Is there a gap in a qutrit chain with the moves 01 ↔ 02, 11 ↔ 12 and 21 ↔ 22?

Each site of an infinite chain has the states |0⟩, |1⟩, |2⟩, and H = Σhᵢ, where hᵢ acts on 2 consecutive sites as P₁ + P₂ + P₃ + P₄, with orthogonal projectors on
P₁: 2|01⟩ − |02⟩
P₂: 2|11⟩ − |12⟩
P₃: 2|21⟩ − 3|22⟩
P₄: |20⟩
Bound Δ, the infimum of the positive spectrum over all finite defects and domain walls between zero-energy states.

All bounds are rounded outwards (lower ones down, upper ones up). The percentage width comes from the printed bounds, as does the percentage after “at least”, which is rounded down.

The moves conserve the count N(1) + N(2). Up to period 3, the repeating pattern on which no term acts is 0.

Upper bounds. H maps a finite defect in such patterns only to other shapes and positions of it, and any positive level among these is at least Δ. A search of hundreds of defects for low levels gave these examples:
- …000 101 000…, …000 201 000…, …000 102 000… and …000 202 000… form a closed class, which stays in place. On it 5H = [[8,−2,−2,0], [−2,10,0,−2], [−2,0,10,−2], [0,−2,−2,12]]. Here the lowest level is (10 − 2√5)/5 ≤ 1.106.
- …000 1 000… and …000 2 000… form a closed class, which stays in place. On it 5H = [[4,−2], [−2,6]]. Here the lowest level is (5 − √5)/5 ≤ 0.5528.
- …000 11 000…, …000 21 000…, …000 12 000… and …000 22 000… form a closed class, which stays in place. On it 65H = [[104,−26,−26,0], [−26,33,0,−30], [−26,0,130,−26], [0,−30,−26,123]]. Here the lowest level is at most 0.229525, a root of 1625x⁴ − 9750x³ + 19675x² − 14670x + 2444.

On 3 sites, h₁+h₂ splits the strings on which it acts into connected classes:
001 002 (and 1 more with this spectrum): [[4,−2], [−2,1]]/5, eigenvalues 0, 1
010 020 (and 1 more with this spectrum): [[4,−2], [−2,6]]/5, characteristic polynomial 5x² − 10x + 4, eigenvalues (5 − √5)/5, (5 + √5)/5
011 012 021 022 (and 1 more with this spectrum): [[104,−26,−26,0], [−26,65,0,−26], [−26,0,33,−30], [0,−26,−30,58]]/65, characteristic polynomial 1625x⁴ − 6500x³ + 8125x² − 3250x + 64, eigenvalues 0.0208, 0.797, 1.20, 1.98
200: 1
201 202: [[9,−2], [−2,6]]/5, eigenvalues 1, 2
210 220: [[4,−6], [−6,22]]/13, characteristic polynomial 13x² − 26x + 4, eigenvalues (13 − 3√13)/13, (13 + 3√13)/13
211 212 221 222: [[72,−26,−30,0], [−26,33,0,−30], [−30,0,65,−30], [0,−30,−30,90]]/65, characteristic polynomial 10985x⁴ − 43940x³ + 54925x² − 21970x + 576, eigenvalues 0.0282, 0.764, 1.24, 1.97

Lower bounds. Let εₘ be the least nonzero level of m consecutive terms with open ends. Terms more than 1 apart commute, so their products are ≥ 0, and ‖h‖ ≤ 1. Squaring the block and adding its translates, as Knabe did, then gives Δ ≥ (mεₘ − 1)/(m − 1), which no length below makes positive. More flexibly, a semidefinite program makes Σᵢⱼhᵢhⱼ/(m − |i − j|) − γΣhᵢ/m + Y⊗1 − 1⊗Y ≥ 0 on the block, where Y acts on the excited states of m − 1 terms, within each class of strings that they connect. Over all translates Y cancels and only distant products are missing, so H² ≥ γH and Δ ≥ γ.
m | largest matrix | εₘ ≥ | in the class of | unknowns in Y | γ | seconds
2 | 4 | 0.0207 | 011 | 4 | fails (≈ −0.95) | 0.02
3 | 8 | 0.0207 | 0011 | 45 | 0.127 | 0.1
4 | 16 | 0.0207 | 00011 | 222 | 0.185 | 0.3
5 | 32 | 0.0207 | 000011 | 1053 | 0.229524 | 1
6 | 64 | 0.0207 | 0000011 | – | not run | 0.1
7 | 128 | 0.0207 | 00000011 | – | not run | 0.3

What mattered at m = 5. Each version of that inequality is limited by a worst block state (uncertified), whose products at distance 0, 1, … add up to about the best γ, in units of its energy. With Y = 0 it has ≈0, ≈0, ≈0, 50, 50% of its energy on successive terms (averaged over degenerate states), whereas Y forces equal shares.
version | % of its energy in the leading parts of h | products by distance | γ
Y = 0 | P₁: 50, P₂: 41, P₃: 9 | 1.000, −1.224, ≈0, ≈0, ≈0 | none
no products beyond distance 1 | P₃: 53, P₂: 47 | 1.0000, −0.9042 | 0.0958
full | P₄: 42, P₃: 31, P₂: 19, P₁: 8 | 1.000, −0.771, 0.001, ≈0, ≈0 | 0.229524

So 0.229524 ≤ Δ ≤ 0.229525, a width of under 0.001% of the upper bound. The level ε₇ ≤ 0.0208, with ≈0, ≈0, ≈0, ≈0, ≈0, 50, 50% of its energy on successive terms (averaged over its degenerate states), lies at least 90% below Δ: the ends put it inside the bulk gap.